BN¹¹⁺ at a bond length of 1, lowest δ state: a two-sided bound from Temple's inequality, and the terms that raise the lower bound

An electron moves around two fixed nuclei on the z axis: A, of charge 7, at z = −0.5, and B, of charge 5, at z = 0.5. Its distances are a from A and b from B. E is the lowest level with angular momentum 2 about the z axis. In atomic units, without the constant Coulomb energy between A and B,
  H = −∇²/2 + V, with V = −7/a − 5/b.
The task is to bound E from both sides, without a basis set. Proved bounds are rounded outwards at each step, starting from unrounded values. The window and the final percentages come from the printed energies, and a number after “at most” is rounded up.

Use the prolate spheroidal coordinates λ = a + b and μ = a − b, and let p = λ² − μ², so that λ ≥ 1, −1 ≤ μ ≤ 1 and V = 4μ/p − 24λ/p. The lowest state is unique and has no nodes beyond those that its symmetry forces, so it is χ times a function of λ and μ, where χ = (x + iy)². As ∇²χ = 0, ∇²(χf) = χΔf, where Δf = ∇²f + 2∇χ·∇f/χ. Then
  |∇λ|² = 4(λ² − 1)/p, |∇μ|² = 4(1 − μ²)/p, ∇λ·∇μ = 0, Δλ = 24λ/p, Δμ = −24μ/p.

Let E₁ be the next level among states of this form, or the start of their continuum if there is none. On these states (H − E)(H − E₁) ≥ 0, as no level lies between. For a trial state with mean ⟨H⟩ < E₁ and variance σ² = ⟨H²⟩ − ⟨H⟩², that gives
  ⟨H⟩ − σ²/(E₁ − ⟨H⟩) ≤ E ≤ ⟨H⟩ (Temple's inequality).
E₁ may be replaced by a proved lower bound that is still above ⟨H⟩, but not by a variational estimate, which is too high. So first bound E₁ from below.

Give the nuclei shares κ₁ and κ₂ of the kinetic energy, with κ₁ + κ₂ = 1. The two parts are hydrogen-like, with levels −49/(2κ₁n²) and −25/(2κ₂n²) for n ≥ 3. At the best split, these add up to −(7/n₁ + 5/n₂)²/2. By Weyl's inequality, n₁ = n₂ = 3 bounds the lowest level, and n₁ = 4, n₂ = 3 the second. This proves E₁ ≥ −1681/288 ≥ −5.84.

That argument ignores how much the two nuclei's lowest orbitals overlap. The Birman–Schwinger principle uses it. Let T = (k² − ∇²)/2. The eigenvalues of T⁻¹(1/a) are 1/(kn) for n ≥ 3, and the largest belongs to the Sturmian χ exp(−ka). So in the inner product ⟨f|T|g⟩,
  kT⁻¹(7/a + 5/b) ≤ 3 + (7Π₁ + 5Π₂)/12,
where Π₁ and Π₂ project on the two nuclei's Sturmians. Their overlap is O = (1 + w + 2w²/5 + w³/15) exp(−w), with w = k, so the second largest eigenvalue of 7Π₁ + 5Π₂ is Λ = 6 − √(1 + 35O²). At most one level lies below −k²/2 if 3 + Λ/12 ≤ k. Iterate, working from unrounded values and rounding k up:
  k | O | Λ | 3 + Λ/12
  3.42 | 0.3849 | 3.5131 | 3.2928
  3.3 | 0.4076 | 3.3893 | 3.2824
  3.29 | 0.4096 | 3.3788 | 3.2816
The condition holds at k = 3.29, which proves E₁ ≥ −5.42.

The better of these is E₁ ≥ −5.42. Now take ψ = χP exp(−S). For any function g,
  H(χg exp(−S)) = χ(Wg + ∇S·∇g − Δg/2) exp(−S), with W = V + ΔS/2 − |∇S|²/2.
The variance is the mean square of Hψ/ψ − ⟨H⟩, the deviation of the local energy. Each round shows how much of it lies in a few regions, but chooses its term by scanning a fixed list of 16 terms for P and 3 for S, with S limited to three terms in all. A constant in a denominator is tried at two values, and the better is used. Terms are ranked by the lower bound that they give. The best term, one of the next four, the one with the lowest ⟨H⟩ and a few drawn at random are shortlisted and optimized more thoroughly, and the best of them is kept. A large variational calculation, which is no part of the proof, is done first to set the regions and the constants, to measure gains and to judge when to stop.
The tables below are only computed. Those of the shortlists use unrounded values, and leave out near-ties with the best. For each state that is kept, P is optimized again after S is rounded, and ⟨H⟩ and σ² are enclosed by quadrature with rigorous error bounds.

Start with S = 1.64λ + 0.46μ and P = 1. The local energy is
  W = −5.3792(λ² − 1)/p − 0.4232(1 − μ²)/p − 4.32λ/p − 1.52μ/p,
so its mean and variance follow from those of its terms, which are shown rounded:
  term | mean | covariances with the terms so far
  (λ² − 1)/p | 0.82089 | 0.013693
  (1 − μ²)/p | 0.17911 | −0.013693, 0.013693
  λ/p | 0.44875 | −0.014892, 0.014892, 0.020961
  μ/p | −0.027464 | 0.000768, −0.000768, −0.003583, 0.0098376
Then ⟨H⟩ ≈ −6.38839 and σ² ≤ 0.0771. Temple's correction is at most 0.0771/0.968 ≤ 0.0797, which proves −6.4681 ≤ E ≤ −6.3883.

Round 1. Of five regions, which may overlap, those with the most variance are:
  region | probability | share of σ² | mean deviation there
  a < 0.6 | 5% | 23% | −0.11
  μ < −0.6 | 10% | 23% | −0.29
  μ > 0.5 | 5% | 42% | −0.59
With S = αλ + βμ, some shortlisted terms for P have these values of ∇S·∇g − Δg/2:
  g = λ³: (12λ − 12αλ² − 48λ³ + 12αλ⁴)/p
With all the parameters optimized again for each shortlisted term:
  term | its coefficient | ⟨H⟩ | σ² | lower bound
  μ² in S | −0.22 | −6.39735 | 0.0103 | −6.4078
  λ³ in P | −0.0016 | −6.39050 | 0.0717 | −6.4643
  μ³ in S | 0.068 | −6.38926 | 0.0720 | −6.4635
Keep μ² in S. Rounded, S = 1.65λ + 0.37μ − 0.22μ² and P = 1.
Then ⟨H⟩ ≈ −6.39757 and σ² ≤ 0.0102. Temple's correction is at most 0.0102/0.977 ≤ 0.0105, which proves −6.4081 ≤ E ≤ −6.3975.

Round 2. Of five regions, which may overlap, those with the most variance are:
  region | probability | share of σ² | mean deviation there
  a < 0.6 | 5% | 21% | 0.09
  λ > 3.52 | 10% | 33% | 0.17
  μ < −0.6 | 10% | 14% | 0.01
With S = αλ + βμ + γμ², some shortlisted terms for P have these values of ∇S·∇g − Δg/2:
  g = λ³: (12λ − 12αλ² − 48λ³ + 12αλ⁴)/p
  g = μ⁵: (20(5μ⁵ − 2μ³) + 20β(μ⁴ − μ⁶) + 40γ(μ⁵ − μ⁷))/p
  g = μ⁶: (12(11μ⁶ − 5μ⁴) + 24β(μ⁵ − μ⁷) + 48γ(μ⁶ − μ⁸))/p
  g = 1/(5 + λ): (4α(1 − λ²)/(5 + λ)² + 12λ/(5 + λ)² + 4(1 − λ²)/(5 + λ)³)/p
With all the parameters optimized again for each shortlisted term:
  term | its coefficient | ⟨H⟩ | σ² | lower bound
  λ³ in P | −0.0018 | −6.3989955 | 0.00398 | −6.40306
  μ⁵ in P | 0.013 | −6.3973685 | 0.0101 | −6.40767
  μ⁶ in P | no gain (meaning under about 1% of what is left to gain)
  1/(5 + λ) in P | −3.3 | −6.3994281 | 2.79×10⁻⁴ | −6.399713
Keep 1/(5 + λ) in P. Rounded, S = 1.78λ + 0.367μ − 0.22μ² and P = 1 − 3.33/(5 + λ).
Then ⟨H⟩ ≈ −6.3994276 and σ² ≤ 2.81×10⁻⁴. Temple's correction is at most 2.81×10⁻⁴/0.979 ≤ 2.88×10⁻⁴, which proves −6.399716 ≤ E ≤ −6.399427.

Round 3. Of five regions, which may overlap, those with the most variance are:
  region | probability | share of σ² | mean deviation there
  a < 0.6 | 5% | 35% | −0.010
  μ < −0.6 | 10% | 29% | 0.008
  μ > 0.5 | 7% | 17% | −0.014
With S = αλ + βμ + γμ², some shortlisted terms for P have these values of ∇S·∇g − Δg/2:
  g = μ³: (12(4μ³ − μ) + 12β(μ² − μ⁴) + 24γ(μ³ − μ⁵))/p
  g = μ⁴: (24(3μ⁴ − μ²) + 16β(μ³ − μ⁵) + 32γ(μ⁴ − μ⁶))/p
With all the parameters optimized again for each shortlisted term:
  term | its coefficient | ⟨H⟩ | σ² | lower bound
  μ⁵ in P | 0.0065 | −6.3994428 | 8.86×10⁻⁵ | −6.399533
  μ³ in P | 0.0076 | −6.3994451 | 3.56×10⁻⁵ | −6.399481
  μ⁴ in P | −0.0049 | −6.3994324 | 2.19×10⁻⁴ | −6.399656
Keep μ³ in P. Rounded, S = 1.779λ + 0.375μ − 0.223μ² and P = 1 − 3.31/(5 + λ) + 0.0075μ³.
Then ⟨H⟩ ≈ −6.39944537 and σ² ≤ 3.59×10⁻⁵. Temple's correction is at most 3.59×10⁻⁵/0.979 ≤ 3.67×10⁻⁵, which proves −6.3994821 ≤ E ≤ −6.3994453.

Round 4. Of five regions, which may overlap, those with the most variance are:
  region | probability | share of σ² | mean deviation there
  a < 0.6 | 5% | 26% | −0.001
  λ > 3.52 | 9% | 19% | −0.0075
  μ > 0.5 | 7% | 18% | −0.0042
With S = αλ + βμ + γμ², some shortlisted terms for P have these values of ∇S·∇g − Δg/2:
  g = λ²μ²: (4(μ² − λ²) + 8α(λ³μ² − λμ²) + 8β(λ²μ − λ²μ³) + 16γ(λ²μ² − λ²μ⁴))/p
  g = μ²: (−4 + 8βμ + 28μ² + 16γμ² − 8βμ³ − 16γμ⁴)/p
  g = 1/(1 + λ): (4α(1 − λ²)/(1 + λ)² + 12λ/(1 + λ)² + 4(1 − λ²)/(1 + λ)³)/p
With all the parameters optimized again for each shortlisted term:
  term | its coefficient | ⟨H⟩ | σ² | lower bound
  λ³ in P | 0.00016 | −6.39944731 | 2.07×10⁻⁵ | −6.3994684
  λ²μ² in P | no gain
  μ² in P | no gain
  1/(1 + λ) in P | −0.091 | −6.39944811 | 1.32×10⁻⁵ | −6.3994616
  μ⁶ in P | −0.0015 | −6.39944550 | 2.78×10⁻⁵ | −6.3994739
Keep 1/(1 + λ) in P. Rounded, S = 1.767λ + 0.375μ − 0.2234μ² and P = 1 − 2.766/(5 + λ) + 0.0083μ³ − 0.09/(1 + λ).
Then ⟨H⟩ ≈ −6.39944813 and σ² ≤ 1.33×10⁻⁵. Temple's correction is at most 1.33×10⁻⁵/0.979 ≤ 1.36×10⁻⁵, which proves −6.3994618 ≤ E ≤ −6.3994481.
The last table's best bound is within the search's tolerance of the large calculation's E, so stop here.

The window is 1.4×10⁻⁵ wide, at most 2.2×10⁻⁶ of the binding energy below the continuum for this symmetry at 0. The large variational calculation gives E ≈ −6.3994490 and E₁ ≤ −4.4 (computed). So 93% of the window lies below E, and a better bound on E₁ could cut Temple's correction by at most 52%.